A Peierls distortion of the extended Hubbard model on the diamond chain at n = 1

Spin-½ electrons move on an infinite one-dimensional lattice with sites A, B and C in each cell. Each cell's bonds, with the far end's cell offset in brackets, are A–B, A–C, B–A(1), C–A(1). Coordination numbers are 4 for A, and 2 for B and C.

  H = Σ_bonds [−t T_ij + V q_i q_j] + Σ_sites (U/2) q_i²,

with T_ij = Σ_σ (c†_iσ c_jσ + h.c.) and q_i = n_i − 1. Here t = 1, V = 1 and U = 10. There is n = 1 electron per site, and e is the ground-state energy per site. A static distortion multiplies t by 1 + u on A–B and C–A(1), and by 1 − u on A–C and B–A(1), at an elastic cost Ku² per site, with |u| ≤ 1. For which K does the minimum of Φ = e(u) + Ku² provably lie at u ≠ 0, and where?

Bounds on e, Φ and |u| are rounded outwards (lower ones down, upper ones up), and the limits on K down. Gaps come from the printed numbers.

Lower bounds come from Anderson's argument. In a symmetry-averaged state equivalent terms have equal means, so one cell of H has the same mean as any cluster operator h with the same total coefficient for each type of term. That mean is at least the lowest level of h over all particle numbers. The equivalent sites are B ~ C. At u ≠ 0 only the symmetries that keep the distortion count, so some types split. The coefficients are optimized on the sites A0 B0 C0 A1, and then on A0 B0 C0 A1 B1 C1 A2, there with T_ij and S_i·S_j allowed on further pairs (S_i the spin at i), in 1 s a point. Sites are named by position, so B1 is site B of cell 1. Upper bounds are from matrix-product states of bond dimension up to 56. The gap between the two is given relative to the energy 0.3347 that the undistorted trial state gains over uncorrelated sites, filled at random so as to minimize just the on-site terms. These have energy 0.

At u = 0, with sites numbered from 1 as listed, the coefficients on four sites round to
  h = −4(T_12 + T_13 + T_24 + T_34)/4 + 5(q_1² + q_4²)/2 + 10(q_2² + q_3²)/2 + 4(q_1 q_2 + q_1 q_3 + q_2 q_4 + q_3 q_4)/4.
With 0, 1, 2, … electrons the lowest levels are about 19.00, 10.89, 3.80, 0.59, −1.539, 0.59, 3.80, 10.89, 19.00. The proved minimum gives e ≥ −1.5391/3 ≥ −0.5131.

At u = 0.5, the coefficients on four sites round to
  h = −3(T_12 + T_34)/2 − (T_13 + T_24)/2 + 5(q_1² + q_4²)/2 + 10(q_2² + q_3²)/2 + 2(q_1 q_2 + q_3 q_4)/2 + 2(q_1 q_3 + q_2 q_4)/2.
The levels are about 19.00, 10.89, 3.65, 0.19, −2.382, 0.19, 3.65, 10.89, 19.00. The proved minimum gives e ≥ −2.3822/3 ≥ −0.7941.

The table's other lower bounds, including all those on 7 sites, come from separate certificates that are not shown. Unless stated otherwise, what follows uses the better lower bound in each row.
u | lower bound, 4 sites | lower bound, 7 sites | upper bound | gap
0 | −0.5131 | −0.3456 | −0.3347 | 3.3%
0.1 | −0.5302 | −0.3519 | – | –
0.2 | −0.5753 | −0.3696 | −0.3611 | 2.5%
0.3 | −0.6382 | −0.3970 | −0.3907 | 1.9%
0.4 | −0.7123 | −0.4325 | −0.4280 | 1.3%
0.5 | −0.7941 | −0.4746 | −0.4716 | 0.90%
0.6 | −0.8817 | −0.5222 | −0.5202 | 0.60%
0.8 | −1.0701 | −0.6309 | −0.6303 | 0.18%
1 | −1.2720 | −0.7549 | – | –

The lattice distorts if some trial state has Φ below the lower bound at u = 0:
  u = 0.2: (−0.3456 + 0.3611)/0.2² proves it for K < 0.387
  u = 0.3: (−0.3456 + 0.3907)/0.3² proves it for K < 0.501
  u = 0.4: (−0.3456 + 0.4280)/0.4² proves it for K < 0.515
  u = 0.5: (−0.3456 + 0.4716)/0.5² proves it for K < 0.504
  u = 0.6: (−0.3456 + 0.5202)/0.6² proves it for K < 0.485
  u = 0.8: (−0.3456 + 0.6303)/0.8² proves it for K < 0.444
So u ≠ 0 for every K < 0.515. The bound from four sites would reach K < 0.183. If the trial energy at u = 0 were exact, the limit would be 0.660.

A symmetry reverses u, and e is concave in u since H is linear in it. So between grid points e lies above the chords of the lower bounds. At K = 0.41 the best trial state has Φ ≤ −0.5202 + 0.41 × 0.6² ≤ −0.3726.
range of u | slope of the chord | Φ is at least | verdict
0 to 0.1 | −0.063 | −0.3481 | excluded
0.1 to 0.2 | −0.177 | −0.3532 | excluded
0.2 to 0.3 | −0.274 | −0.3601 | excluded
0.3 to 0.4 | −0.355 | −0.3669 | excluded
0.4 to 0.5 | −0.421 | −0.3721 | excluded
0.5 to 0.6 | −0.476 | −0.3748 | possible
0.6 to 0.8 | −0.5435 | −0.3763 | possible
0.8 to 1 | −0.62 | −0.3685 | excluded
Solving for the crossings, and rounding outwards, leaves 0.5 ≤ |u| ≤ 0.76.

At K = 0.28, u = 0.8 gives Φ ≤ −0.4511, which leaves 0.79 ≤ |u| ≤ 1. At K = 0.8, u = 0 gives Φ ≤ −0.3347, which leaves |u| ≤ 0.24. At K = 3, u = 0 gives Φ ≤ −0.3347, which leaves |u| ≤ 0.08.